An exciton moving across a magnetic field

An electron and a hole with mass ratio m_h/m_e = 1 have pseudomomentum K = 1 across a field B = 1, which puts their guiding centres K/B = 1 apart. In units with reduced mass and Coulomb coupling 1, their relative motion has H = ½p² + 0.125(x − 1)² + 0.125y² − 1/r. Enclose E, the lowest level with even parity under y → −y and even parity under z → −z, in the 3D continuum.

Bounds, including intermediate ones, are rounded outwards (lower ones down, upper ones up), and each ε up to which W ≥ 0 is proved is rounded down. Gaps and percentages come from the printed numbers.

Expanded, H = H₀ − 1/r with H₀ = ½p² + 0.125ρ² − 0.25x + 0.125, where ρ² = x² + y². Its normal modes have Ω = 0.5 along x; Ω = 0.5 along y, and motion along z is free. So its spectrum in the sector starts at E₀ = 0.5.

Dropping the harmonic terms leaves the Coulomb level n = 1, so E ≥ −1/2. Giving 0.43p² to the attraction puts its level n = 1 at −0.5/0.86. Then H₀ − 0.43p² starts at 0.5·√0.14 ≥ 0.1870. Together, E ≥ −0.3944. From above, the trial function e^(−λr) with nℓ, abs(m) = 1s, 0 has ⟨H⟩ = 0.5λ² − λ + 0.125 + 0.25/λ², and λ = 1.3 gives E ≤ −0.1820.

To prove E ≥ ε, show that H − ε has no negative eigenvalue. For a share t of the kinetic energy, write H − ε = [t(p² + λ²)/2 − 1/r] + W. The bracket is diagonal in the Sturmians, which are Coulomb functions with the common exponent λ and ⟨1/r⟩ = 1. Its entries are tλn − 1, with n = radial nodes + ℓ + 1, so only the first few are negative. If W ≥ 0, then W ≥ WP(PWP)⁻¹PW for any projector P (Aronszajn), and with P on a few Sturmians that leaves a finite matrix. For one function φ, with w = ⟨s, Wφ⟩ on each Sturmian s, the determinant changes sign, so that one negative eigenvalue is lifted, if ⟨φ, Wφ⟩ + Σw²/(tλn − 1) < 0. Sturmians left out of a table have w = 0.

Take t = 0.538, λ = 1.5 and ε = −0.266. Then H₀ − 0.269p² starts at 0.5·√0.462 ≥ 0.33985. That is at least ε + tλ²/2 = 0.33925, so W ≥ 0. For the single Sturmian φ with nℓ, abs(m) = 1s, 0,
  Wφ = [0.693/r − 0.734 + 0.125ρ² − 0.25x]φ.
The table has each operator's element between s and φ at λ = 1. By scaling, w is their sum with the weights −0.734/1.5 ≈ −0.48933, 0.125/1.5³ ≈ 0.037037 and −0.25/1.5² ≈ −0.11111, plus 0.693 for s = φ.
s (nℓ, abs(m)) | overlap | ρ² | x | w | tλn − 1 | w²/(tλn − 1)
1s, 0 | 1 | 2 | 0 | 0.27774 | −0.193 | −0.39969
2s, 0 | −√2/2 | −3√2 | 0 | 0.18887 | 0.614 | 0.058098
2p, 1 | 0 | 0 | −√2 | 0.15713 | 0.614 | 0.040211
3s, 0 | 0 | 2√3 | 0 | 0.12830 | 1.421 | 0.011584
3p, 1 | 0 | 0 | √2/2 | −0.078567 | 1.421 | 0.0043440
3d, 0 | 0 | −√6 | 0 | −0.090722 | 1.421 | 0.0057920
4s, 0 | 0 | −1 | 0 | −0.037037 | 2.228 | 6.16e-4
4d, 0 | 0 | 1 | 0 | 0.037037 | 2.228 | 6.16e-4
The last column and ⟨φ, Wφ⟩ = 0.27774 add up to −6.9e-4 < 0. That lifts the bracket's only negative entry, so E ≥ −0.266.

A mixture φ = Σ c·s does better, at t = 0.79, λ = 1.1 and ε = −0.254. Then H₀ − 0.395p² starts at 0.5·√0.21 ≥ 0.22912. That covers ε + tλ²/2 = 0.22395. With ⟨X⟩ for ⟨s, Xφ⟩ at λ = 1.1,
  w = ⟨s, Wφ⟩ = 0.231·n·c − 0.226⟨1⟩ + 0.125⟨ρ²⟩ − 0.25⟨x⟩.
s (nℓ, abs(m)) | c | ⟨1⟩ | ⟨ρ²⟩ | ⟨x⟩ | w | tλn − 1 | w²/(tλn − 1)
1s, 0 | 15 | 12.351 | 16.164 | 1.1688 | 2.4020 | −0.131 | −44.043
2s, 0 | 2 | −6.00600 | −26.7766 | −2.47934 | −0.44588 | 0.738 | 0.269
2p, 1 | −1 | −1.8182 | −9.0158 | −12.573 | 1.9652 | 0.738 | 5.2331
3s, 0 | 0 | −2.2268 | 9.5941 | 2.0244 | 1.1964 | 1.607 | 0.89071
3p, 1 | 0 | 0.909091 | 13.5237 | 2.15422 | 0.94645 | 1.607 | 0.55742
3d, 2 | 0 | 0 | 0 | 2.4793 | −0.61983 | 1.607 | 0.239
3d, 0 | 0 | 0 | −14.592 | −1.4314 | −1.4662 | 1.607 | 1.3377
4s, 0 | 0 | 0 | 7.8556 | −0.58439 | 1.1280 | 2.476 | 0.51389
4p, 1 | 0 | 0 | −8.5531 | 2.6135 | −1.7225 | 2.476 | 1.1983
4d, 2 | 0 | 0 | 0 | −1.0122 | 0.25305 | 2.476 | 0.0259
4d, 0 | 0 | 0 | −1.4805 | 0.58439 | −0.33116 | 2.476 | 0.0443
4f, 1 | 0 | 0 | 4.6557 | 0 | 0.58196 | 2.476 | 0.137
5s, 0 | 0 | 0 | −4.7517 | 0 | −0.59396 | 3.345 | 0.105
5p, 1 | 0 | 0 | 2.0160 | 0 | 0.25200 | 3.345 | 0.0190
5d, 0 | 0 | 0 | 3.9756 | 0 | 0.49695 | 3.345 | 0.0738
5f, 1 | 0 | 0 | −1.6460 | 0 | −0.20575 | 3.345 | 0.0127
Here Σ cw = 33.17 and the last column sums to −33.39. Their total is negative, so E ≥ −0.254.

Now P takes all Sturmians with n ≤ N. The upper bound is Rayleigh–Ritz's in the same shells, with its own λ, and both are checked in interval arithmetic.
N | functions | λ | t | lower | upper | gap/binding | seconds, given λ
1 | 1 | 1.4 | 0.59 | −0.267 | −0.182 | 0.11 | 0.01
2 | 3 | 1.8 | 0.397 | −0.256 | −0.228 | 0.038 | 0.02
3 | 7 | 1.5 | 0.526 | −0.2477 | −0.2408 | 0.0093 | 0.02
5 | 22 | 2 | 0.327 | −0.24544 | −0.24493 | 6.8e-4 | 0.02
7 | 50 | 2 | 0.327 | −0.245193 | −0.245162 | 4.2e-5 | 0.04
10 | 125 | 2 | 0.32 | −0.24517520 | −0.24517431 | 1.2e-6 | 0.05
14 | 308 | 2 | 0.32 | −0.2451745909 | −0.2451745833 | 1.0e-8 | 0.2
λ and t are only roughly tuned in each row, so a row can do worse than an earlier bound. The binding energy obeys 0.7451745833 ≤ E₀ − E ≤ 0.7451745909, and relative gaps use its lower end. The earlier lower bounds fall short of the best upper one by 34% (free atom), 20% (shared kinetic energy), 2.8% (one-function projection) and 1.2% (mixture).

Perturbation theory from −1/2 adds 0.375 at first order, and −43/192 (ℓ = 0), −9/64 (ℓ = 1) and −5/96 (ℓ = 2) at second order. Its total, −0.542, is below the best lower bound by 40% of the binding energy.

Keeping only the lowest angular momenta, at N = 7 and the same λ, with t searched afresh:
max ℓ | its weight in ψ at N = 14 (uncertified) | lower | upper
0 | 0.9494 | −0.268 | −0.198
1 | 0.0435 | −0.2485 | −0.2380
2 | 0.0060 | −0.24583 | −0.2437
3 | 8.8e-4 | −0.24531 | −0.24492
4 | 1.1e-4 | −0.245226 | −0.245091

At N = 7 and λ = 2, a small t leaves more Sturmians with tλn < 1, and a large t makes W ≥ 0 fail sooner:
t | 1/(tλ) | W ≥ 0 is proved up to ε = | lower
0.03 | 16.7 | 0.4324 | none found
0.08 | 6.25 | 0.3195 | −0.24573
0.2 | 2.50 | 0.0472 | −0.245232
0.327 | 1.53 | −0.2439 | −0.245193
0.65 | 0.769 | −1.0042 | −1.005

The best Ritz function's moments (uncertified), with the first trial's in brackets, are ⟨1/r⟩ ≈ 1.13 (1.30), ⟨x²⟩ ≈ 0.716 (0.592), ⟨y²⟩ ≈ 0.562 (0.592), ⟨z²⟩ ≈ 0.815 (0.592) and ⟨x⟩ ≈ 0.328 (0).

Other levels, bounded the same way:
sector | level | lower | upper | level − E ≥ | ≤
even in y, odd in z | 1 | 0.26240 | 0.26260 | 0.50757 | 0.50778
odd in y, even in z | 1 | 0.58131 | 0.58133 | 0.82648 | 0.82651
odd in y, odd in z | 1 | 0.8042 | 0.8059 | 1.0493 | 1.0511

The sector's lowest level of H + gx is concave in g, and its slope is the mean ⟨x⟩. So the chords between lower bounds at ±g and E ≤ −0.2451745833 enclose that mean.
g | lower at g | lower at −g | mean ≥ | ≤
0.07 | −0.2259194345 | −0.2722182809 | 0.27 | 0.39
0.007 | −0.2429195053 | −0.2475070542 | 0.322 | 0.334
0.0008 | −0.2449129744 | −0.2454372180 | 0.3270 | 0.3283
The exciton's velocity is dE/dK = 0.25·(1 − ⟨x⟩), so 0.16792 ≤ dE/dK ≤ 0.16825, against 0.25 without the field.